A quantum dot of six unit cubes in two layers

Layer 1:
· A · ·
B C D E

Layer 2:
· · · ·
F · · ·

Layers are stacked along z, with x to the right and y up the page. Bound the lowest eigenvalue λ of the continuum −∇² in the union of A to F, with ψ = 0 on its surface. Then bound the probabilities of some well-occupied cubes.

Bounds, including those on probabilities, are rounded outwards (lower ones down, upper ones up). Gaps and the probabilities' ranges come from the printed bounds.

Enlarging the dot lowers λ, so the enclosing 4×2×2 box gives λ ≥ π²(1/16 + 1/4 + 1/4) ≥ 5.551. The ball of the same volume 6, with a radius just under 1.1273, lies lower too (Faber–Krahn), so λ ≥ π²/1.1273² ≥ 7.766. Along a wall-to-wall chord of length ℓ, the kinetic energy is at least π²/ℓ² per unit probability. Summed over the axis-parallel chords through a point, 1/ℓ² is 1/16 + 1/4 + 1 = 21/16 in B and C; 1/16 + 1 + 1 = 33/16 in D and E; 1/4 + 1 + 1 = 9/4 in A and F. So λ ≥ 21π²/16 ≥ 12.95.

A plane section, which costs at least its own lowest level (certified separately), can replace two of the chords. Each cube then pays for its section and for the chord normal to it.

normal | sections and their lower bounds | a cheapest cube | λ ≥
x | AC, BF 12.33; D, E 19.73 | B: 12.33 + π²/16 | 12.94
y | BCDEF 9.31; A 19.73 | C: 9.31 + π²/4 | 11.77
z | ABCDE 8.03; F 19.73 | B: 8.03 + π²/4 | 10.49

The inscribed 4×1×1 box BCDE gives λ ≤ 33π²/16 ≤ 20.36. A better trial state mixes the normalized ground states of three boxes, each extended by zero: u₁ on BCDE (4×1×1, level 20.36), u₂ on AC (1×2×1, level 22.21) and u₃ on BF (1×1×2, level 22.21). Where they overlap, (∫uᵢuⱼ, ∫∇uᵢ·∇uⱼ) is (0.347, 4.51) for u₁u₂; (0.144, 1.87) for u₁u₃. These are rounded to the safe side, and ψ = 10u₁ + 6u₂ + 3u₃ has ∫ψ² ≥ 195.28 and ∫|∇ψ|² ≤ 3688.85, so λ ≤ 18.90.

Hersch's method gives each shared face its own number p, and adds p∫ψ² over that face to the energy on one side and −p∫ψ² on the other, which changes nothing in total. Each cube then separates into intervals with these Robin coefficients at their ends (∞ at walls), and λ is at least the lowest cube's level. The table gives each interval's two coefficients and its ground state, with rounded constants and coordinates measured within the cube, and adds up the exact levels, each rounded down.

cube | x ends: ground state | y | z | level ≥
A | (∞, ∞): sin(πx) | (−1.9, ∞): sinh(1.80(1−y)) | (∞, ∞): sin(πz) | 9.86 − 3.24 + 9.86 = 16.48
B | (∞, −0.4): sin(1.26x) | (∞, ∞): sin(πy) | (∞, 1.9): sin(2.27z) | 1.59 + 9.86 + 5.14 = 16.59
C | (0.4, 1.8): cos(1.26x − 0.31) | (∞, 1.9): sin(2.27y) | (∞, ∞): sin(πz) | 1.59 + 5.14 + 9.86 = 16.59
D | (−1.8, 1.9): sinh(1.80(1−x) + 1.8) | (∞, ∞): sin(πy) | (∞, ∞): sin(πz) | −3.24 + 9.86 + 9.86 = 16.48
E | (−1.9, ∞): sinh(1.80(1−x)) | (∞, ∞): sin(πy) | (∞, ∞): sin(πz) | −3.24 + 9.86 + 9.86 = 16.48
F | (∞, ∞): sin(πx) | (∞, ∞): sin(πy) | (−1.9, ∞): sinh(1.80(1−z)) | 9.86 + 9.86 − 3.24 = 16.48

Hence λ ≥ 16.48, set by A, D, E and F, which beats the planes' 12.94. Subdividing tightens this. Each row below uses the optimal p on its grid for the lower bound, and Rayleigh–Ritz with piecewise triquadratic functions for the upper one. Graded parts grow as 1:3:5 from both ends.

parts per side | numbers p | functions | lower | upper | gap/upper | time
1 | 5 | 11 | 16.58 | 17.99 | 7.8% | 9 ms
2 equal | 92 | 207 | 16.82 | 17.76 | 5.3% | 30 ms
4 equal | 944 | 2303 | 17.18 | 17.61 | 2.4% | 0.2 s
4 graded | 944 | 2303 | 17.30 | 17.59 | 1.6% | 0.2 s
6 graded | 3420 | 8591 | 17.42 | 17.57 | 0.85% | 0.8 s

Add a potential ±v where the ground state has probability P. As a trial state it gives λ(±v) ≤ λ ± vP, so with λ ≤ 17.57, Hersch's lower bounds on λ(+v) and λ(−v) confine P.

place | v | λ(+v) ≥ | λ(−v) ≥ | proved range of P | best trial state
C | 2 | 18.30 | 16.10 | 36.5% to 73.5% | 56.4%
B | 2 | 17.64 | 16.72 | 3.5% to 42.5% | 21.3%
A | 5 | 17.69 | 16.38 | 2.4% to 23.8% | 10.7%